Density-matrix bounds for H₂PCH⁺ as the C–P bond stretches, (5e, 5o)

The model geometry is planar Cs, with these bond lengths in Å: C–P 1.61; C–H1 1.08; P–H2 1.40; P–H3 1.41. Angles: H2–P–C 119°, H3–P–C 122°, H1–C–P 159°. Dihedral: H2–P–C–H1 180°. From there C–P is set to r = 1.4, 1.61, 1.9, 2.3, 2.7, 3.2 and 4 Å, the pieces moving rigidly. At each point H is the Coulomb Hamiltonian of 5 electrons in the 5 natural orbitals of a ²A′ CASSCF/cc-pVDZ solution, with 9 inner orbitals (8 a′, 1 a″) kept full. This finite model is defined by its integrals in double precision, and its lower bounds say nothing about the continuum.

Orbitals at 1.61 Å (Cs labels; main atomic weights):
1 (a′): σ(C–P); P 3p 32%, C 2p 32%, C 2s 23%
2 (a″): π(C–P); P 3p 56%, C 2p 43%
3 (a′): C 2p
4 (a″): π*(C–P); C 2p 56%, P 3p 43%
5 (a′): σ*(C–P); P 3p 25%, C 2s 25%, P 3s 24%

E(r) is H's lowest doublet eigenvalue, in millihartree (mEh) from −379.951 hartree. The correlation energy will mean its depth below Φ, the high-spin determinant of these orbitals with most weight in that state. How do the lower bounds hold up along this path, and what do they prove about its shape?

Energy bounds are rounded outwards (lower ones down, upper ones up). The gaps and percentages that follow come from the printed numbers.

⟨H⟩ is linear in the one- and two-electron density matrices (the moments), so its minimum under conditions that every state obeys is a lower bound, here certified in interval arithmetic. The minimizing moments are called the optimum. With annihilators a, occupations n = a†a and their total N, ⟨B†B⟩ ≥ 0 for any linear combination B of monomials aa (D), a†a† (Q) or a†a (G). For aaa (T1) or a†aa (T2), the three-electron terms cancel in ⟨B†B + BB†⟩ ≥ 0. With S_z = S = 1/2, the sum rules are ⟨X(N↑ − 3)⟩ = ⟨X(N↓ − 2)⟩ = ⟨XS₊⟩ = 0 for X = 1 or a†a.

Full CI gives the trial state Ψ (²A′), which is numerically exact, so the gaps below are the lower bounds' own slack.
r | natural occupations | weight of Φ | correlation energy | E ≤
1.4 Å | 1.99 1.94 1.00 0.06 0.02 | 0.96 | 43.7 | 9.652
1.61 Å | 1.98 1.89 1.00 0.10 0.02 | 0.93 | 57.3 | −56.852
1.9 Å | 1.95 1.79 1.00 0.20 0.05 | 0.85 | 83.1 | −24.912
2.3 Å | 1.87 1.56 1.00 0.44 0.13 | 0.68 | 137 | 54.825
2.7 Å | 1.75 1.30 0.99 0.70 0.26 | 0.51 | 195 | 104.67
3.2 Å | 1.94 1.10 1.00 0.90 0.05 | 0.43 | 194 | 117.539
4 Å | 1.94 1.03 1.00 0.97 0.06 | 0.38 | 226 | 123.815
At 2.7 Å, 3.2 Å and 4 Å, Φ is a poor reference. It may lie well above the Hartree–Fock determinant, which would make the relative gaps there look smaller.

Lower bounds, with each gap as a share of the correlation energy:
r | DQ | DQG | DQG+T1 | DQG+T1+T2
1.4 Å | −59.8 (159%) | 8.246 (3.2%) | 9.415 (0.54%) | 9.642 (0.023%)
1.61 Å | −150.7 (164%) | −59.21 (4.1%) | −57.297 (0.78%) | −56.892 (0.070%)
1.9 Å | −175.7 (181%) | −29.40 (5.4%) | −25.981 (1.3%) | −25.093 (0.22%)
2.3 Å | −221 (201%) | 46.83 (5.8%) | 51.67 (2.3%) | 53.979 (0.62%)
2.7 Å | −296 (205%) | 93.31 (5.8%) | 98.41 (3.2%) | 101.42 (1.7%)
3.2 Å | −297 (214%) | 110.20 (3.8%) | 117.043 (0.26%) | 117.481 (0.030%)
4 Å | −365 (216%) | 112.96 (4.8%) | 123.760 (0.024%) | 123.810 (0.0022%)
mean seconds | 0.04 | 0.09 | 0.1 | 0.7

Next is the DQG optimum, uncertified. An eigenvalue is the least value of a condition's mean square over B with coefficients of norm 1 (– if above −10⁻⁵). At 2.7 Å and 4 Å another doublet is so close that the optimum may resemble a mixture of states.
r | DQG gap | largest difference from Ψ's occupations | T1 eigenvalue | T2 eigenvalue | gap closed by T1
1.4 Å | 1.406 | 0.0030 | −0.0026 | −0.0037 | 83%
1.61 Å | 2.358 | 0.0076 | −0.0046 | −0.0067 | 81%
1.9 Å | 4.488 | 0.012 | −0.0081 | −0.012 | 76%
2.3 Å | 7.995 | 0.025 | −0.020 | −0.028 | 61%
2.7 Å | 11.36 | 0.078 | −0.052 | −0.057 | 45%
3.2 Å | 7.339 | 0.096 | −0.034 | −0.042 | 93%
4 Å | 10.855 | 0.26 | −0.057 | −0.057 | 99.5%

At 1.61 Å, Ψ has the leading weights |22100⟩ 0.928, |20120⟩ 0.038, |21110⟩ 0.014 (digits are occupations of that point's natural orbitals, in order). The DQG optimum violates T2, for example on orbitals 1 [σ(C–P)], 3 [C 2p] and 5 [σ*(C–P)]. Take B₁ = a†₃↑a₁↓a₁↑ and B₂ = a†₃↓a₅↓a₁↓ (braces are anticommutators).
rounded mean of | Ψ | DQG
{B₁†, B₁} = n₁↑n₁↓(1−n₃↑) + (1−n₁↑)(1−n₁↓)n₃↑ = n₃↑ + n₁↑n₁↓ − n₁↑n₃↑ − n₁↓n₃↑ | 0.0138 | 0.0136
{B₂†, B₂} = n₁↓(1−n₃↓)n₅↓ + (1−n₁↓)n₃↓(1−n₅↓) | 0.0035 | 0.0018
{B₁†, B₂} = −[n₁↓ + (1−n₁↓)]a†₁↑a†₃↓a₅↓a₃↑ = −a†₁↑a†₃↓a₅↓a₃↑ | −0.0055 | −0.0070
In the last column the cross term's size exceeds the Cauchy–Schwarz limit √(0.0136×0.0018) = 0.0049. For B = B₁ + 2B₂, ⟨B†B + BB†⟩ = 0.0136 + 4×0.0018 − 4×0.0070 = −0.0072, against 0.0058 in Ψ. Alone, this 2×2 block gives E ≥ −59.13, closing 3.4% of the gap.

That optimum also violates T1, for example on orbitals 1 [σ(C–P)], 3 [C 2p] and 5 [σ*(C–P)]. Take B₁ = a₅↓a₅↑a₃↑ and B₂ = a₅↑a₃↓a₁↑.
rounded mean of | Ψ | DQG
{B₁†, B₁} = n₃↑n₅↑n₅↓ + (1−n₃↑)(1−n₅↑)(1−n₅↓) = 1 − n₃↑ − n₅↑ − n₅↓ + n₃↑n₅↑ + n₃↑n₅↓ + n₅↑n₅↓ | 0.0143 | 0.0153
{B₂†, B₂} = n₁↑n₃↓n₅↑ + (1−n₁↑)(1−n₃↓)(1−n₅↑) | 0.0027 | 0.0013
{B₁†, B₂} = −[n₅↑ + (1−n₅↑)]a†₃↑a†₅↓a₃↓a₁↑ = −a†₃↑a†₅↓a₃↓a₁↑ | −0.0055 | −0.0070
In the last column the cross term's size exceeds the Cauchy–Schwarz limit √(0.0153×0.0013) = 0.0045. For B = B₁ + 2B₂, ⟨B†B + BB†⟩ = 0.0153 + 4×0.0013 − 4×0.0070 = −0.0075, against 0.0031 in Ψ. Alone, this 2×2 block gives E ≥ −59.15, closing 2.5% of the gap.

At 2.7 Å, where the DQG gap is largest in mEh, Ψ has the leading weights |22100⟩ 0.509, |20120⟩ 0.222, |21110⟩ 0.071. The DQG optimum violates T1, for example on orbitals 1 [σ(C–P)], 2 [π(C–P)] and 4 [π*(C–P)]. For B = a₄↑a₂↓a₁↓, {B†, B} = n₁↓n₂↓n₄↑ + (1−n₁↓)(1−n₂↓)(1−n₄↑) = 1 − n₁↓ − n₂↓ − n₄↑ + n₁↓n₂↓ + n₁↓n₄↑ + n₂↓n₄↑ has the mean 0.020 in Ψ, but −0.016 in that optimum. Alone, this inequality gives E ≥ 93.37, closing 0.5% of the gap.

That optimum also violates T2, for example on orbitals 1 [σ(C–P)] and 2 [π(C–P)]. For B = a†₁↑a₂↓a₁↓, {B†, B} = (1−n₁↑)n₁↓n₂↓ + n₁↑(1−n₁↓)(1−n₂↓) = n₁↑ − n₁↑n₁↓ − n₁↑n₂↓ + n₁↓n₂↓ has the mean 0.013 in Ψ, but −0.005 in that optimum. Alone, this inequality gains next to nothing.

At 4 Å, Ψ has the leading weights |22100⟩ 0.378, |20120⟩ 0.353, |21110⟩ 0.240. The DQG optimum violates T1, for example on orbitals 2 [π(C–P)], 3 [on P] and 4 [π*(C–P)]. Take B₁ = a₄↓a₄↑a₃↓ and B₂ = a₄↓a₃↓a₂↑.
rounded mean of | Ψ | DQG
{B₁†, B₁} = n₃↓n₄↑n₄↓ + (1−n₃↓)(1−n₄↑)(1−n₄↓) = 1 − n₃↓ − n₄↑ − n₄↓ + n₃↓n₄↑ + n₃↓n₄↓ + n₄↑n₄↓ | 0.389 | 0.275
{B₂†, B₂} = n₂↑n₃↓n₄↓ + (1−n₂↑)(1−n₃↓)(1−n₄↓) | 0.041 | 0.008
{B₁†, B₂} = −[n₃↓n₄↓ − (1−n₃↓)(1−n₄↓)]a†₄↑a₂↑ = (1 − n₃↓ − n₄↓)a†₄↑a₂↑ | −0.127 | −0.104
For B = B₁ + 2B₂, the last column gives ⟨B†B + BB†⟩ = 0.275 + 4×0.008 − 4×0.104 = −0.109, against 0.045 in Ψ. Alone, this 2×2 block, the better of two tried, gives E ≥ 113.36, closing 3.7% of the gap.

One point's lower bound and another's upper bound enclose E(4 Å) − E(1.61 Å), which the trial energies put at 180.667.
conditions | at least | at most | width over that
DQG | 112.96 − (−56.852) = 169.812 | 123.815 − (−59.21) = 183.025 | 7.3%
DQG+T1 | 123.760 − (−56.852) = 180.612 | 123.815 − (−57.297) = 181.112 | 0.28%
DQG+T1+T2 | 123.810 − (−56.852) = 180.662 | 123.815 − (−56.892) = 180.707 | 0.025%
DQG proves that 1.61 Å is the lowest of these points in this orbital space, whereas DQ cannot rule out 1.4 Å, 1.9 Å, 2.3 Å, 2.7 Å, 3.2 Å or 4 Å.